Bottom of the lowest band, from local energies, in a square lattice with plane group p4mm

A particle in the infinite continuum has H = −∇² + V, where

V = −0.3 C₁ − 0.4 C₂ + 0.1 C₃
C₁ = cos x + cos y
C₂ = cos x cos y
C₃ = cos 2x cos 2y

Lengths are in units of a/2π and energies of (2πħ/a)²/2m, for a square of side a. Reciprocal vectors G = (h, j) have integer entries, and |G|² = h² + j². Bound the least energy E₀, which is measured from V's mean.

Bounds are rounded outwards (lower ones down, upper ones up). Percentages come from the printed numbers.

Term by term V ≥ −(0.3×2 + 0.4×1 + 0.1×1) = −1.1, and subdividing the cell proves V ≥ v = −0.901. To improve on E₀ ≥ −0.901, write H = (∇ + ∇S)†·(∇ + ∇S) + ε, with S real and periodic. Here ε = V + ∇²S − |∇S|² is the local energy of exp(−S). The first term is nonnegative and annihilates exp(−S), so min ε ≤ E₀ ≤ max ε (Barta).

Build S from C₁, C₂ and C₃. Each symmetrized wave C below has −∇²C = tC, so its coefficient in ∇Cᵢ·∇Cⱼ is that in CᵢCⱼ times (tᵢ + tⱼ − t)/2.

wave | t | size at most
C₁ | 1 | 2
C₂ | 2 | 1
C₃ | 8 | 1
C₄ = cos 2x + cos 2y | 4 | 2
C₅ = cos 2x cos y + cos x cos 2y | 5 | 2
C₆ = cos 3x cos y + cos x cos 3y | 10 | 2
C₇ = cos 3x cos 2y + cos 2x cos 3y | 13 | 2
C₈ = cos 4x + cos 4y | 16 | 2
C₉ = cos 3x cos 3y | 18 | 1
C₁₀ = cos 4x cos 4y | 32 | 1

C₁² = 1 + 2 C₂ + (1/2) C₄, so |∇C₁|² = 1 − (1/2) C₄
C₁C₂ = (1/2) C₁ + (1/2) C₅, so ∇C₁·∇C₂ = (1/2) C₁ − (1/2) C₅
C₁C₃ = (1/2) C₅ + (1/2) C₇, so ∇C₁·∇C₃ = C₅ − C₇
C₂² = 1/4 + (1/4) C₄ + (1/4) C₃, so |∇C₂|² = 1/2 − (1/2) C₃
C₂C₃ = (1/4) C₂ + (1/4) C₆ + (1/4) C₉, so ∇C₂·∇C₃ = C₂ − C₉
C₃² = 1/4 + (1/4) C₈ + (1/4) C₁₀, so |∇C₃|² = 2 − 2 C₁₀

For S = s₁C₁ + s₂C₂ + s₃C₃, ε has mean −s₁² − 0.5 s₂² − 2 s₃², and its terms include C₁ times −0.3 − s₁ − s₁s₂, C₂ times −0.4 − 2 s₂ − 2 s₂s₃ and C₃ times 0.1 − 8 s₃ + 0.5 s₂².

The coefficients −0.3, −0.2 and 0.0125 would make ∇²S cancel V. Tuned for a term-by-term estimate, S = −0.28 C₁ − 0.19 C₂ + 0.015 C₃ gives
ε = −0.0969 − 0.0732 C₁ − 0.0143 C₂ − 0.00195 C₃ + 0.0392 C₄ + 0.0616 C₅ − 0.0084 C₇ − 0.0057 C₉ + 0.00045 C₁₀.
The waves add up to at most 0.3872 in size, so E₀ ≥ −0.485.

Tuned for the true minimum, S = −0.33 C₁ − 0.1 C₂ + 0.006 C₃ gives
ε = −0.113972 − 0.003 C₁ − 0.1988 C₂ + 0.057 C₃ + 0.05445 C₄ + 0.03696 C₅ − 0.00396 C₇ − 0.0012 C₉ + 0.000072 C₁₀.
Subdivision proves −0.232 ≤ ε ≤ 0.26 everywhere.

Since min ε is concave in S, it can be maximized numerically, and then proved by subdivision. The listed waves join S in order of their terms' sizes in the last ε above. The shortfall is measured from the upper end of −0.14080942 ≤ E₀ ≤ −0.14080941, which Ritz's method and a Schur complement give in 493 fully symmetric functions (the ground state is positive, so it has that symmetry).

waves in S | rounded coefficients of C₁, C₂, C₃ | E₀ ≥ | relative shortfall | time
C₁, C₂ and C₃ | −0.33, −0.099, 0.005 | −0.2306 | 64% | 18 ms
+ C₄, C₅ | −0.34, −0.16, 0.010 | −0.1635 | 16% | 38 ms
+ C₇, C₉, C₁₀ | −0.35, −0.16, 0.011 | −0.1569 | 11% | 54 ms
+ C₆, C₈ | −0.34, −0.18, 0.011 | −0.1493 | 6.0% | 91 ms
+ 10 more from the previous row's ε | −0.35, −0.18, 0.013 | −0.14101 | 0.14% | 0.6 s
+ 20 more from the previous row's ε | −0.35, −0.18, 0.013 | −0.14081036 | 0.00067% | 1.1 s

Add one wave to C₁, C₂ and C₃ and optimize again, for six of the seven others. C₄ with a rounded coefficient of 0.011 gives E₀ ≥ −0.1907 (removing 44% of the shortfall), C₅ with 0.020 gives −0.1730 (64%), C₆ with 0.0032 gives −0.2122 (20%), C₇ with −0.0023 gives −0.2241 (7.2%) and C₉ with −0.0012 gives −0.2212 (10%). C₁₀ removes little or nothing.

Second-order perturbation theory gives −0.3²×1/1 − 0.4²×(1/4)/2 − 0.1²×(1/4)/8 ≈ −0.1103, which is provably too high, by about 22% of |E₀|.